Barta's rule for the Hubbard model on a triangle

The bonds ⟨ij⟩ are 1–2, 1–3, 2–3. N electrons hop with amplitude −t, and a doubly occupied site costs U. Does Barta's rule, that E₀ ≥ min Hψ/ψ for positive ψ, apply to the lowest level E₀ of the sector named? Enclose that level.
  (a) N = 2; t = −1; U = −2; Sᶻ = 0; even under the site swap (1 2) and odd under ↑ ↔ ↓
  (b) N = 2; t = −1; U = −4; Sᶻ = 0; even under the site swap (1 2) and odd under ↑ ↔ ↓

Bounds are rounded outwards (lower ones down, upper ones up). Percentages come from the rounded numbers as printed.

(a) Label an empty site 0 and a full one 2, and order the creation operators by site, ↑ before ↓. A symmetry relabels them, and reordering gives a sign. The amplitudes (with their weights) are ψ₁ on 200 (2), ψ₂ on ↑↓0 (2), ψ₃ on ↑0↓ (4), ψ₄ on 002 (1). The weight w counts the configurations that share an amplitude, up to a sign. H is symmetric for the squared norm Σ wψ², and ⟨H⟩ = Σ wψ(Hψ)/Σ wψ². Now
  (Hψ)₁ = −2ψ₁ + 2ψ₂ + 2ψ₃
  (Hψ)₂ = 2ψ₁ + 2ψ₃
  (Hψ)₃ = ψ₁ + ψ₂ + ψ₃ + ψ₄
  (Hψ)₄ = 4ψ₃ − 2ψ₄
The rule needs every off-diagonal element of H to be negative or zero. Around ψ₂ → ψ₁ → ψ₃ → ψ₂ the elements are 2, 2, 1. An odd number are positive, and changing the signs of amplitudes keeps the elements' product. So they cannot all be made negative, and the rule does not apply.

For an upper bound, ψ = (8, −3, −3, 8) has Hψ = (−28, 10, 10, −28) and ⟨H⟩ = (−448 − 60 − 120 − 224)/(128 + 18 + 36 + 64) = −142/41 ≤ −3.4634. Yet (2, 3, 3, 2) goes to (8, 10, 10, 8), from which the rule would give the false E₀ ≥ 10/3.

Making every off-diagonal element negative can only lower E₀, as replacing ψ by |ψ| shows, and then the rule holds. That matrix maps (10, 7, 5, 9) to (−44, −30, −21, −38), so E₀ ≥ −22/5 = −4.4. Completing squares keeps the signs:
  ⟨ψ|H + 7/2|ψ⟩ = (1/6)(8ψ₃ + 3ψ₄)² + (1/3)(3ψ₁ + 4ψ₂ + 4ψ₃)² + (2/9)(−2ψ₂ + 3ψ₃)² + (7/9)ψ₂² ≥ 0,
so E₀ ≥ −7/2.

Hence −3.5 ≤ E₀ ≤ −3.4634, a gap of 2.5% of the trial energy's depth below the best unsymmetrized configuration (at −2). Numerically (uncertified) E₀ ≈ −3.4641, so the lower bound has 98% of the slack.

(b) Now
  (Hψ)₁ = −4ψ₁ + 2ψ₂ + 2ψ₃
  (Hψ)₂ = 2ψ₁ + 2ψ₃
  (Hψ)₃ = ψ₁ + ψ₂ + ψ₃ + ψ₄
  (Hψ)₄ = 4ψ₃ − 4ψ₄
Around ψ₂ → ψ₁ → ψ₃ → ψ₂ the elements are 2, 2, 1, so again the rule does not apply.

For an upper bound, ψ = (7, −2, −2, 7) has Hψ = (−36, 10, 10, −36) and ⟨H⟩ = (−504 − 40 − 80 − 252)/(98 + 8 + 16 + 49) = −292/57 ≤ −5.1228. Yet (1, 2, 2, 1) goes to (4, 6, 6, 4), from which the rule would give the false E₀ ≥ 3.

With its off-diagonal elements made negative, H maps (8, 4, 3, 7) to (−46, −22, −16, −40), so E₀ ≥ −23/4 = −5.75. Better,
  ⟨ψ|H + 26/5|ψ⟩ = (2/15)(10ψ₃ + 3ψ₄)² + (4/15)(3ψ₁ + 5ψ₂ + 5ψ₃)² + (8/105)(7ψ₂ − 5ψ₃)² + (304/105)ψ₃² ≥ 0,
so E₀ ≥ −26/5.

Hence −5.2 ≤ E₀ ≤ −5.1228, a gap of 6.9% of the trial energy's depth below the best unsymmetrized configuration (at −4). Numerically E₀ ≈ −5.1231, so the lower bound has over 99% of the slack.